Slicing a valley into transverse oscillators

(a) A particle in two dimensions has H = −∇² + V with V = 3x⁴ + 3x² + (3x² + 1)²(y − x/4)² (ħ²/2m = 1). E₀ is its lowest energy. Bound E₀ from below by solving for y at fixed x, and from above by a trial state.
(b) As in (a), with V = 3x⁴ + 3x² + (4x² + 1)²(y − x/4)².

Bounds are rounded outwards (lower ones down, upper ones up). Gaps and percentages come from the rounded numbers as printed.

(a) At fixed x the y oscillator has energy at least 3x² + 1. So E₀ is at least the lowest level of a particle on the line, for which now V = 3x⁴ + 6x² + 1. Its ground state is even, so work on x > 0. For real W(x), integrating ‖ψ′ + Wψ‖² by parts gives H = A†A + U, with A = d/dx + W and U = V + W′ − W² (W(0) = 0 leaves no boundary term). As A†A ≥ 0, E₀ ≥ inf U, and a number lies under U if the difference can be written with no negative term.

With W = ax, U = 3x⁴ + (6 − a²)x² + a + 1, and inf U is largest near a = 2.67. For W = 8x/3,
  W′ = 8/3 and W² = 64x²/9
  U = 3x⁴ − 10x²/9 + 11/3
  U − 32/9 = 3x⁴ − 10x²/9 + 1/9 = 3(x² − 5/27)² + 2/243 ≥ 0
so E₀ ≥ 32/9 > 3.555.

With W = bx² + ax, U = (3 − b²)x⁴ − 2abx³ + (6 − a²)x² + 2bx + a + 1, and inf U is largest near a = 2.66 and b = 0.312. For W = x²/3 + 8x/3,
  W′ = 2x/3 + 8/3 and W² = x⁴/9 + 16x³/9 + 64x²/9
  U = 26x⁴/9 − 16x³/9 − 10x²/9 + 2x/3 + 11/3
  U − 1403/384 = 26x⁴/9 − 16x³/9 − 10x²/9 + 2x/3 + 5/384 = x(x − 5/8)²(26x/9 + 11/6) + (5/96)(x − 1/2)² + x/384 ≥ 0
so E₀ ≥ 1403/384 > 3.653.

Upper bound, in the plane. Under ψ², let x and y − κx/4 be independent Gaussians with variances α and β, and means 0. The Gaussian has ⟨H⟩ = 1/(4α) + 1/(4β) + κ²/(64β) + 9α² + 3α + β(27α² + 6α + 1) + (1 − κ)²(135α³/16 + 9α²/8 + α/16), and α = 1/6, β = 1/3 and κ = 2/3 give E₀ ≤ 3/2 + 3/4 + 1/48 + 3/4 + 11/12 + 31/3456 = 13639/3456 < 3.947.

So 3.653 ≤ E₀ ≤ 3.947, a gap of 7.6% of the zero-point energy. Numerically (uncertified) E₀ ≈ 3.8494. On the same scale the lower bounds 3.555 and 3.653 miss it by 7.6% and 5.1%, and the upper by 2.5%. The problem on the line has its level near 3.7442, so slicing causes 54% of the best lower bound's miss.

(b) At fixed x the y oscillator has energy at least 4x² + 1. So E₀ is at least the lowest level of a particle on the line, for which now V = 3x⁴ + 7x² + 1.

With W = ax, U = 3x⁴ + (7 − a²)x² + a + 1, and inf U is largest near a = 2.84. For W = 11x/4,
  W′ = 11/4 and W² = 121x²/16
  U = 3x⁴ − 9x²/16 + 15/4
  U − 93/25 = 3x⁴ − 9x²/16 + 3/100 = 3(x² − 1/10)² + 3x²/80 ≥ 0
so E₀ ≥ 93/25 = 3.72.

With W = bx² + ax, U = (3 − b²)x⁴ − 2abx³ + (7 − a²)x² + 2bx + a + 1, and inf U is largest near a = 2.83 and b = 0.289. For W = x²/3 + 17x/6,
  W′ = 2x/3 + 17/6 and W² = x⁴/9 + 17x³/9 + 289x²/36
  U = 26x⁴/9 − 17x³/9 − 37x²/36 + 2x/3 + 23/6
  U − 19/5 = 26x⁴/9 − 17x³/9 − 37x²/36 + 2x/3 + 1/30 = x(x − 13/20)²(26x/9 + 28/15) + (107/600)(x − 2/5)² + 31x/1500 + 3/625 ≥ 0
so E₀ ≥ 19/5 = 3.8.

Upper bound, in the plane. The Gaussian has ⟨H⟩ = 1/(4α) + 1/(4β) + κ²/(64β) + 9α² + 3α + β(48α² + 8α + 1) + (1 − κ)²(15α³ + 3α²/2 + α/16), and α = 3/20, β = 3/10 and κ = 3/5 give E₀ ≤ 5/3 + 5/6 + 3/160 + 261/400 + 123/125 + 3/200 = 16681/4000 < 4.18.

So 3.80 ≤ E₀ ≤ 4.18, a gap of 9.4% of the zero-point energy. Numerically (uncertified) E₀ ≈ 4.049. On the same scale the lower bounds 3.72 and 3.80 miss it by 8.1% and 6.1%, and the upper by 3.2%. The problem on the line has its level near 3.908, so slicing causes 57% of the best lower bound's miss.